Stark shift of 2,2-difluorooxetane at 60 kV/cm

Treat 2,2-difluorooxetane (SMILES FC1(F)CCO1) as a rigid rotor with principal axes a, b and c, ignoring nuclear spin. Its calculated dipole (B3LYP/def2-SVPD) is 2.82 D along the a axis and 2.1 D along the c axis. With no angular momentum about the field, a state is a function of the field's direction n = (x, y, z) in the frame (a, b, c). In GHz, with its rounded rotational constants, a coupling of 0.5034 per D·kV/cm and L = −i n×∇ on the unit sphere,

H = 5.95 L_x² + 3.43 L_y² + 3.21 L_z² − 85.2x − 63.4z.

Bound its lowest eigenvalue E, and how well 60 kV/cm orients the dipole. All claims are about this model, not about experiment.

Bounds, including derived ones and any figure marked "at least", are rounded outwards (lower ones down, upper ones up), and the field term's minimum is rounded down. Gaps and percentages come from the printed bounds.

The field term alone gives E ≥ −106.201. To use the kinetic energy, take Barta's bound E ≥ min Hψ/ψ with ψ = exp(k·n). The linear part of this local energy is (6.64k_x − 85.2)x + (9.38k_z − 63.4)z, when k_y = 0, and the rest is −5.95(n×k)_x² − 3.43(n×k)_y² − 3.21(n×k)_z². Cancelling the linear part, with k ≈ (12.8, 0, 6.76), proves E ≥ −801, worse than before. The better choice k = (2.8, 0, 1.9) has

Hψ/ψ ≈ −66.608x − 45.578z − 12.382x² + 36.495xz − 46.646y² − 26.891z².

Add 46.65(x² + y² + z² − 1), which is zero, and complete the squares:

34.27(x + 0.5325z − 0.9719)² + 0.0041y² + 10.04(z − 0.5033)² − 81.562.

Done in exact fractions, this gives E ≥ −81.57.

From above, k = (3.1, 0, 2.1) has |⟨n⟩| = coth 2|k| − 1/(2|k|) = 0.8664654, with |k| = 3.744329, and energy (0.8664654/3.744329)(3.32·3.1² + 4.69·2.1² − 85.2·3.1 − 63.4·2.1). Hence E ≤ −79.759.

For a convergent ladder, keep the spherical harmonics up to J, and within the rest replace the field term by its minimum, about −106.201. That lowers H and leaves only shell J + 1 coupled; higher shells lie above 3.21(J + 2)(J + 3) − 106.201. At J = 0 the coupled levels solve E = −85.2²/[3(−99.6 − E)] − 63.4²/[3(−96.8 − E)], the rest of shell 1 lies at −97.0, and the bound is the least of all these.

J | lower | Ritz (upper) | gap/|E| | time
0 | −129 | 0 | 162% | 5 ms
1 | −117 | −57 | 75% | 6 ms
2 | −100 | −74 | 33% | 6 ms
3 | −83.3 | −78.7 | 5.8% | 6 ms
4 | −80.01 | −79.67 | 0.43% | 7 ms
5 | −79.818 | −79.799 | 0.024% | 9 ms
6 | −79.80911 | −79.80839 | 0.00090% | 10 ms
7 | −79.808847 | −79.808826 | 2.6×10⁻⁵% | 10 ms
8 | −79.808841 | −79.808840 | 1.3×10⁻⁶% | 20 ms

So the exponentials miss E by 2.2% from below and 0.062% from above, and the ladder passes them at J = 4 and J = 5. Second-order perturbation theory, −(85.2²/6.64 + 63.4²/9.38)/3 = −507, is too low by at least 420. Harmonic libration about the field, with quanta 26.99 and 29.82, gives half their sum less 106.201, or −77.8, too high by at least 2.0. Taken alone, the dipole along a gives [−63.110, −63.109] and the dipole along c gives [−41.534, −41.533]; their sum is too low by at least 24.

E is concave in the field, and its slope against the relative field is −√(85.2² + 63.4²)⟨cos⟩, for the angle between dipole and field. At 59.4 and 60.6 kV/cm it is at least −78.88937 and −80.72904, against at most −79.80884 midway. So (−78.88937 + 79.80884)/0.01 ≤ √(85.2² + 63.4²)⟨cos⟩ ≤ (−79.80884 + 80.72904)/0.01, and for 2,2-difluorooxetane ⟨cos⟩ lies in [0.86578, 0.86648]. The last Ritz state has ⟨n⟩ = (0.717, 0, 0.487), uncertified, for a dipole along (0.802, 0, 0.597). The next eigenvalue of this H, 6.64 above E without a field, lies in [−51.91558, −51.91556] by the last row's matrices, which is 27.8932 to 27.8933 above it.

Gaps and ratios use the printed bounds unless stated. Intermediate decimals and uncertified values are each rounded from full precision. The comparisons with E use the table's best bounds, which are tighter than the worked exponentials'.